Temple's bound for BeH₄⁷⁺ as an evenly spaced chain

Nuclei 1–5, of charges 4, 1, 1, 1, 1, are fixed on the z axis at 0, 0.5, 1, 1.5 and 2. An electron in ℝ³, at distances r₁, …, r₅ from them, has H = −½Δ − 4/r₁ − 1/r₂ − 1/r₃ − 1/r₄ − 1/r₅ in atomic units. We enclose its ground energy E from a trial function's mean ⟨H⟩ and variance σ².

Bounds are rounded outwards (lower ones down, upper ones up), and gaps come from the printed numbers. Each basis's ⟨H⟩ and Eckart's numerator are rounded up, and ρ and Eckart's denominator down.

The point group is C∞v, and no two sites are equivalent. The distances, which the sums use unrounded, are
site | to 1 | to 2 | to 3 | to 4 | to 5 | others' charge/distance, summed | ⟨H⟩ in its 1s orbital
1 | 0 | 0.5 | 1 | 1.5 | 2 | 4.17 | −12.1
2 | 0.5 | 0 | 0.5 | 1 | 1.5 | 11.7 | −6.29
3 | 1 | 0.5 | 0 | 0.5 | 1 | 9.00 | −5.94
4 | 1.5 | 1 | 0.5 | 0 | 0.5 | 7.67 | −5.36
5 | 2 | 1.5 | 1 | 0.5 | 0 | 5.67 | −4.60

The ground state has no node, so the group leaves it unchanged, and all trial functions below are invariant too. If ρ is at most the next level of that symmetry, then ⟨(H−E)(H−ρ)⟩ ≥ 0, so E ≥ ⟨H⟩ − σ²/(ρ − ⟨H⟩) once ⟨H⟩ < ρ. Birman–Schwinger with N Sturmian shells on each of the 5 sites and a bounded tail certifies these floors under the first three such levels:
N | lowest | second | third | time
2 | −14.9 | −8.31 | −6.83 | 20 ms
4 | −13.0 | −7.52 | −5.21 | 20 ms
6 | −12.6 | −7.40 | −5.00 | 30 ms
8 | −12.4 | −7.36 | −4.95 | 50 ms
12 | −12.4 | −7.33 | −4.93 | 0.1 s
20 | −12.28 | −7.318 | −4.918 | 1.2 s
So take ρ = −7.32.

As a first trial function u, add up
3e^(−2r₁²) + 10e^(−15r₁²);
2e^(−2r₂²) + 2e^(−15r₂²);
−e^(−2r₃²);
e^(−2r₄²).
With T = −½Δ and V = T − H, normalized u has ⟨T⟩ = 6.16, ⟨V⟩ = 17.91, ‖Tu‖² = 134.8, 2⟨Tu,Vu⟩ = 413.9 and ⟨V²⟩ = 483.7. So ⟨H⟩ is in [−11.76, −11.75] and σ² = ‖Hu‖² − ⟨H⟩² ≈ 134.8 − 413.9 + 483.7 − 138.1, from unrounded integrals, is at most 66.5, which gives E ≥ −11.76 − 66.5/4.43 ≥ −26.8.

Now give each site Gaussians with exponents 0.4×2.5ʲ, j = 0–31 for s, 1–10 for p, 1–6 for d and 2–4 for f, and keep their combinations of that symmetry; the interval integrals take 9.0 s. Temple uses the Ritz vector, and Lehmann's bound is Temple's maximized over the basis, which grows in j or in angular momentum, whichever gives the smaller σ². The split is the percentage of σ² within 0.03 of a site, from 0.03 to 0.3, and beyond 0.3 (uncertified).
basis | size | ⟨H⟩ | σ² ≤ | split | Temple | Lehmann | its gap/(−E)
s, j≤3 | 20 | −11.58 | 64.7 | 40/53/7 | −26.8 | −15.8 | 34%
s, j≤6 | 35 | −12.22 | 45.7 | 87/13/<1 | −21.6 | −13.9 | 14%
s, j≤10 | 55 | −12.240 | 9.44 | 94/4/2 | −14.16 | −12.93 | 5.6%
s, j≤15 | 80 | −12.240 | 1.42 | 66/24/10 | −12.53 | −12.51 | 2.2%
s, j≤20 | 105 | −12.2409 | 0.582 | 17/58/25 | −12.360 | −12.328 | 0.71%
sp, j≤20 | 155 | −12.2572 | 0.113 | 85/11/4 | −12.281 | −12.277 | 0.16%
sp, j≤25 | 180 | −12.25724 | 0.0276 | 39/46/15 | −12.2629 | −12.2622 | 0.040%
spd, j≤25 | 210 | −12.25740 | 0.0107 | 91/4/5 | −12.2596 | −12.2595 | 0.017%
spd, j≤31 | 240 | −12.257402 | 0.00164 | 44/27/29 | −12.25774 | −12.25769 | 0.0023%
spdf, j≤31 | 255 | −12.257405 | 0.00126 | 55/18/27 | −12.25767 | −12.25764 | 0.0019%
In the last row Temple's bound is 0.00126/4.94 ≈ 0.00026 under ⟨H⟩, and beats the Sturmian floor −12.28.

Raising the top exponent from 3815 to 372529 divides σ² by 6.6 and lifts Temple's bound by 1.6, while the unrounded ⟨H⟩ moves by 9×10⁻⁵. A missing cusp costs variance in proportion to (charge × ψ)² at the site. The best ψ has |ψ| = 4.5 at {1}, |ψ| = 1.1 at {2}, |ψ| = 0.25 at {3}, |ψ| = 0.051 at {4} and |ψ| = 0.0086 at {5}, which, counting every site, predicts shares of 100%, <1%, <1%, <1% and <1%; within 0.03 of the sites, the row s, j≤10 has 100%, <1%, <1%, <1% and <1%. In the row s, j≤6, Lehmann's vector cuts Temple's error, measured from −12.257405, 5.7-fold although only 17% of it is the wanted state; 82% is the last row's second Ritz state, at −7.31.

Leaving out some of the 255 functions moves the two unrounded bounds as follows:
left out | ⟨H⟩ rises by | Lehmann falls by
j>10 | 8.8×10⁻⁵ | 0.25
exponents up to 1 | 0.00085 | 0.0017
p | 0.0048 | 0.019
d | 0.00010 | 0.0016
f | 3.4×10⁻⁶ | 5.1×10⁻⁵
those on {1} | 0.56 | 0.38
those on {2} | 0.0036 | 0.016
those on {3} | 0.00017 | 0.00032
those on {4} | 7.1×10⁻⁶ | 2.9×10⁻⁵
those on {5} | 2.6×10⁻⁷ | 5.5×10⁻⁶

With ρ = −8.31 from N = 2, Temple's last gap would be 0.00032 in place of 0.00026. Lehmann's method with two levels under ρ = −4.92 gives E ≥ −12.25756. Its floor for the second level of this symmetry, with the second Ritz value, puts that level in [−7.31397, −7.31385], which is [4.94343, 4.94371] above E. By Eckart's inequality, at most (⟨H⟩ − E)/(ρ − E) ≤ 0.00016/4.93 ≤ 3.3×10⁻⁵ of the last Ritz vector's squared norm lies outside the true state. Altogether −12.25756 ≤ E ≤ −12.257405.